Weighted clusters for the spin-1/2 ring-exchange model on the rhombus-decorated Union Jack lattice, J = (1, 0.2, 0.4), K = 0.1

Spins 1/2 sit on the infinite Union Jack lattice with every bond replaced by two paths of two bonds. Its 2D cell has 14 sites (A, B, C1 to C4, D1 to D8), and C1(−1,0) is C1 shifted by (−1,0) cells. Each cell's 24 bonds form three symmetry classes:
class 1, J₁ = 1: A–C1, A–C1(−1,0), A–C2, A–C2(0,1), A–C3, A–C3(0,−1), A–C4, A–C4(1,0) (making a connected net)
class 2, J₂ = 0.2: A–D1, A–D2(−1,0), A–D3(−1,0), A–D4(−1,−1), A–D5(0,−1), A–D6(0,−1), A–D7, A–D8 (making eight-arm stars)
class 3, J₃ = 0.4: B–D1, B–D2, B–D3, B–D4, B–D5, B–D6, B–D7, B–D8(1,1) (making eight-arm stars)
H = Σ J Sᵢ·Sⱼ + K Σ R counts each bond once, with K = 0.1 and ħ = 1. Each cell has a term R on the rings A–C1–A(1,0)–C4(1,0) and A–C2(0,1)–A(0,1)–C3. It is the cyclic permutation of the four spins plus its inverse. Bound the ground-state energy per site, e.

Bounds are rounded outwards (lower ones down, upper ones up), and a tiny safety margin can shift even round values. Unless stated otherwise, gaps and percentages come from the printed numbers.

Let c₁, c₂, c₃ be the means of ⟨S·S⟩ over each class and r that of ⟨R⟩ over the rings. Then e = (4/7)c₁ + (4/35)c₂ + (8/35)c₃ + (1/70)r. One bond has S·S = −3/4, 1/4 at total spin 0, 1, with levels −0.75, 0.25 in class 1; −0.15, 0.05 in class 2; −0.3, 0.1 in class 3. R lies between −2 and 2. Term by term, e ≥ −(4/7) × 0.75 − (4/7) × 0.15 − (4/7) × 0.3 − (1/7) × 0.2 > −0.7143.

Any state bounds e from above. These repeat a unit along the given cell vectors, perhaps with commuting or disjoint gates on top, so that interval arithmetic can evaluate them on the infinite lattice.
optimized unit | repeated by | e ≤
14 unentangled spins | (1,0) (0,1) | −0.2285
one 10-site and two 9-site clusters | (1,0) (0,2) | −0.2594
one 10-site and two 9-site clusters joined by two 4-site gates | (1,0) (0,2) | −0.2688

For Anderson's cluster bound, spread one cell's total couplings, 8 for c₁, 1.6 for c₂, 3.2 for c₃ and 0.2 for r, over the matching terms in a cluster, to make an operator W. Averaged over its symmetry copies, ⟨W⟩ = 14e in the ground state, so e ≥ λ/14 for its lowest eigenvalue λ. The weights can be tuned, and other terms added with weights that cancel over equivalent places, since neither changes that average. These are five of 38 clusters tried with tuned weights, each the best trade-off of bound and simplicity in its size range, except IV, picked as a weaker contrast:
I, a hexagon with three of its 31 neighbours: A, C1, A(1,0), D2, B, D1, C4(1,0), D3, D7
II, a hexagon with five of its 31 neighbours: A, C1, A(1,0), D2, B, D1, C4(1,0), D3, D7, C2(0,1), C2(1,1)
III, a square with six of its 20 neighbours and three further sites: A, D1, B, D7, D4, D8(1,1), A(1,1), C1, C3, C2(0,1), C4(1,0), A(1,0), A(0,1)
IV, a hexagon with seven of its 31 neighbours: A, C1, A(1,0), D2, B, D1, C4(1,0), D3, D7, D4(0,−1), D6(0,−1), D5(0,−1), D8(1,0)
V, a square with ten of its 20 neighbours and two further sites: A, D1, B, D7, C1, C3, C2(0,1), C4(1,0), A(1,0), A(0,1), D2, D3, D5, D6, D4, D8(1,1)

The table has certified lower bounds on e, with the number of free weights in brackets. The gap is from a row's best bound to the best trial state's energy, relative to 0.2724, that state's depth below the infinite-temperature energy 1/280.
cluster | sites | bonds by class | equal weights | tuned weights | added pair terms | added four-site terms | gap | seconds
I | 9 | 4+4+4 | −0.3527 | none free | none free | none free | 31% | <0.1
II | 11 | 6+4+4 | −0.3308 | −0.3265 (4) | −0.3251 (12) | −0.3249 (127) | 21% | 8
III | 13 | 8+4+4 | −0.3472 | −0.3161 (3) | −0.3136 (11) | not run | 16% | 0.9
IV | 13 | 4+8+4 | −0.3506 | −0.3506 (1) | −0.3504 (7) | not run | 30% | 0.8
V | 16 | 8+6+8 | −0.3166 | −0.3026 (4) | −0.2993 (18) | not run | 11% | 26
On V, tuned weights close 29% of the gap from −0.3166 and added pair terms 6.9%. The 11 sites of II beat the 13 of IV by 0.0255.

Number the sites of V from 1 to 16. Each row's terms share its weight evenly.
for | terms | equal weight | mean in a ground state of that W | tuned weight
c₁ | 1–5, 1–6, 1–7, 1–8 | 4 | −0.350 | 6.9
c₁ | 5–9, 6–10, 7–10, 8–9 | 4 | −0.455 | 1.1
c₂ | 1–2, 1–4 | 8/15 | −0.216 | 1.5
c₂ | 9–11, 9–12, 10–13, 10–14 | 16/15 | −0.223 | 0.1
c₃ | 2–3, 3–4 | 0.8 | −0.310 | 0.9
c₃ | 3–11, 3–12, 3–13, 3–14 | 1.6 | −0.309 | 1.5
c₃ | 3–15, 3–16 | 0.8 | −0.315 | 0.8
r | 1–5–9–8, 1–7–10–6 | 0.2 | 0.676 | 0.2
Equal weights let c₁ be −0.455 on 5–9 but −0.350 on the equivalent 1–5. Tuning gives these two terms the weights 0.28 and 1.7, and both means become −0.361 in a mixture of the tuned W's lowest states. For total Sᶻ = 2, 3, 4, 5, 6, W's lowest levels are −4.2362, −4.2362, −4.2362, −4.0409, −3.7113, and no other sector goes below the least of them. With these rounded weights, interval Cholesky factorization proves W ≥ −4.2362, so e ≥ −0.3026.

That optimum still tells apart operators that the lattice makes equivalent. Added terms equalize the sets (a), (b) and (c) in turn, each the best of up to four tried, using four of the 14 further free weights.
set | added terms | mean just before its turn | weight
(a) | S·S on 1–11, 1–12, 1–13, 1–14 | −0.165 | 0.8
(a) | S·S on 2–9, 2–10, 4–9, 4–10 | −0.275 | −0.4
(a) | S·S on 9–15, 9–16, 10–15, 10–16 | −0.210 | −0.4
(b) | S·S on 5–14, 6–11, 7–12, 8–13 | 0.215 | 1.1
(b) | S·S on 5–15, 6–15, 7–16, 8–16 | 0.199 | −1.1
(c) | S·S on 2–16, 4–15 | 0.248 | 0.5
(c) | S·S on 11–13, 12–14 | 0.243 | −0.5
The eight earlier weights are now 7, 1, 1.4, 0.2, 0.8, 1.5, 0.9, 0.2. With this rounding, W ≥ −4.1943, so e ≥ −0.2996, a gain of 0.003. With unrounded weights, the three steps bring 75%, 21% and 4% of the gain. The table's −0.2993 comes from a separate certificate, with all 18 free weights tuned to seven decimals.

The best lower bound is the table's entry for V with added pair terms, whose certificate isn't printed. So −0.2993 ≤ e ≤ −0.2688, which is 0.0403 to 0.0708 below the unentangled state's −0.2285.
uncertified mean | optimum of cluster V | best trial state | difference × coefficient in e
c₁ | −0.3588 | −0.3053 | 0.0306
c₂ | −0.2266 | −0.2106 | 0.0018
c₃ | −0.3109 | −0.3124 | −0.0003
r | 0.1905 | 0.0764 | −0.0016
The last column adds up to 0.0305, which is cluster V's gap.

Retuning cluster III, without added terms, at other values of K gives these bounds, beside its uncertified means:
K | e ≥ | c₁ | c₂ | c₃ | r
−0.5 | −0.3681 | −0.34 | −0.15 | −0.37 | 0.98
−0.3 | −0.3430 | −0.36 | −0.18 | −0.37 | 0.76
−0.1 | −0.3254 | −0.37 | −0.21 | −0.37 | 0.47
0.3 | −0.3193 | −0.32 | −0.27 | −0.37 | −0.49
0.5 | −0.3452 | −0.27 | −0.17 | −0.37 | −1.19
0.9 | −0.4217 | −0.25 | −0.09 | −0.37 | −1.41
Used as a trial state at another K, the original ground state has energy e + ((1/7)r)(K − 0.1), which can't be below that row's bound. Since e ≤ −0.2688, K = 0.5 gives r ≥ (−0.3452 + 0.2688)/(2/35) ≥ −1.337 and K = −0.5 gives r ≤ (−0.3681 + 0.2688)/(−3/35) ≤ 1.159.